Stability against breakup of a biexciton with hole masses 1.5 and 1 and electron masses 10 and 1

Four point charges move in continuous three-dimensional space, with H = Σ pᵢ²/2mᵢ + Σᵢ<ⱼ qᵢqⱼ/rᵢⱼ and ħ = 1. Particles 1 to 4 have charges −1, +1, +1, −1 and masses 10, 1.5, 1, 1. E is the bottom of the spectrum, at zero total momentum. Labels such as 12 name groups of particles. Is there a bound state, and by how much?

All bounds are rounded outwards (lower ones down, upper ones up), with T rounded up. Percentages come from the printed numbers and, except the first trial function's, are rounded down.

By the HVZ theorem the continuum starts at the lowest breakup into two fragments. A trial energy proves binding only against lower bounds on those. A fragment with no attraction counts as 0, and a pair with attraction −g/r and ν = 1/mᵢ + 1/mⱼ has −g²/(2ν). Triples are bounded below by a verified local energy (Barta) or by their pairs. Upper bounds come from Gaussians or from their own breakups. Rounded outwards:
12: g = 1, ν = 23/30, energy [−0.65218, −0.65217]
13: g = 1, ν = 1.1, energy [−0.45455, −0.45454]
24: g = 1, ν = 5/3, energy −0.3
34: g = 1, ν = 2, energy −0.25
123: [−0.65325, −0.65217], not shown to be below its pair 12
124: [−0.65338, −0.65217], not shown to be below its pair 12
134: [−0.45526, −0.45454], not shown to be below its pair 13
234: [−0.30165, −0.30022], at least 0.073% below its pair 24

The breakups are:
fragments | their charges | energy
12 + 34 | 0, 0 | [−0.90218, −0.90217]
13 + 24 | 0, 0 | [−0.75455, −0.75454]
124 + 3 | −1, +1 | [−0.65338, −0.65217]
123 + 4 | +1, −1 | [−0.65325, −0.65217]
134 + 2 | −1, +1 | [−0.45526, −0.45454]
234 + 1 | +1, −1 | [−0.30165, −0.30022]
14 + 23 | −2, +2 | 0
The lowest is 12 + 34.

A first trial function is exp(−Σ aᵢⱼrᵢⱼ²), with a₁₂ = 0.48, a₁₃ = 0.0016, a₂₄ = 6.9×10⁻⁴, a₃₄ = 0.070 and the rest zero. Its kinetic energy is (3/2)Σaν ≈ (3/2)(0.48 × 23/30 + 0.0016 × 1.1 + 6.9×10⁻⁴ × 5/3 + 0.070 × 2) ≈ 0.766. Each ⟨1/r⟩ is √(8/(πΩ)), where Ω is the pair's resistance in a network of conductances aᵢⱼ: Ω₁₂ = 2.081, Ω₁₃ = 438.2, Ω₁₄ = 443.8, Ω₂₃ = 439.0, Ω₂₄ = 444.6, Ω₃₄ = 14.19. The potential energy is −1.106 − 0.07623 + 0.07575 + 0.07616 − 0.07568 − 0.4236 ≈ −1.530. The total, about −0.764, is 15% short of −0.90218.

Sums of such Gaussians, with every aᵢⱼ locally optimized as a random search adds terms, under a growing cap on their widths, give in ball arithmetic the upper bounds U. Margins are relative, and rounded down.
Gaussians | U | margin below −0.90218 | seconds
1 | −0.762 | −15.6% | 0.06
3 | −0.871 | −3.46% | 0.2
8 | −0.898 | −0.464% | 0.7
20 | −0.90134 | −0.0932% | 1.6
60 | −0.90204 | −0.0156% | 3.1
200 | −0.90231 | 0.0144% | 10
With one Gaussian, this search didn't improve on the function above.

U first passes −0.90218 with 200 Gaussians. The system is bound, by at least 1.30×10⁻⁴. A separate splitting of H into triples gives E ≥ −0.9926, so the binding energy is at most 0.0905.

In the last trial state (⟨1/r⟩ is rounded so as to raise the energy, and ⟨r⟩ is uncertified):
pairs | qᵢqⱼ | ⟨1/r⟩ | ⟨r⟩ | ⟨r⟩ of the pair alone
12 | −1 | 1.2883 | 1.17 | 1.15
13 | −1 | 0.12590 | 22.2 | 1.65
14 | +1 | 0.10858 | 22.3 | –
23 | +1 | 0.11109 | 22.3 | –
24 | −1 | 0.11318 | 22.3 | 2.50
34 | −1 | 0.49690 | 3.01 | 3.00
Its potential energy is thus V ≤ −1.8046, and its kinetic energy is found to be T ≤ 0.84823/m₁ + 0.83563/m₂ + 0.13290/m₃ + 0.12752/m₄. For other masses the same state, best dilated, gives E ≤ −V²/(4T). That proves binding if it's below each breakup whose fragments don't have opposite charges, since a 1/r tail binds any that do. For example:
change | T | E ≤ | those breakups ≥ | verdict
m₁ × 0.97 | 0.90496 | −0.8996 | −0.8996 (12 + 34) | undecided
m₁ × 1.03 | 0.89986 | −0.9047 | −0.9047 (12 + 34) | undecided
m₂ × 0.97 | 0.91956 | −0.8853 | −0.8851 (12 + 34) | bound
m₂ × 1.03 | 0.88611 | −0.9187 | −0.9192 (12 + 34) | undecided
m₃ × 0.97 | 0.90644 | −0.8981 | −0.8984 (12 + 34) | undecided
m₃ × 1.03 | 0.89846 | −0.9061 | −0.9059 (12 + 34) | bound
m₄ × 0.97 | 0.90628 | −0.8983 | −0.8984 (12 + 34) | undecided
m₄ × 1.03 | 0.89862 | −0.9059 | −0.9059 (12 + 34) | undecided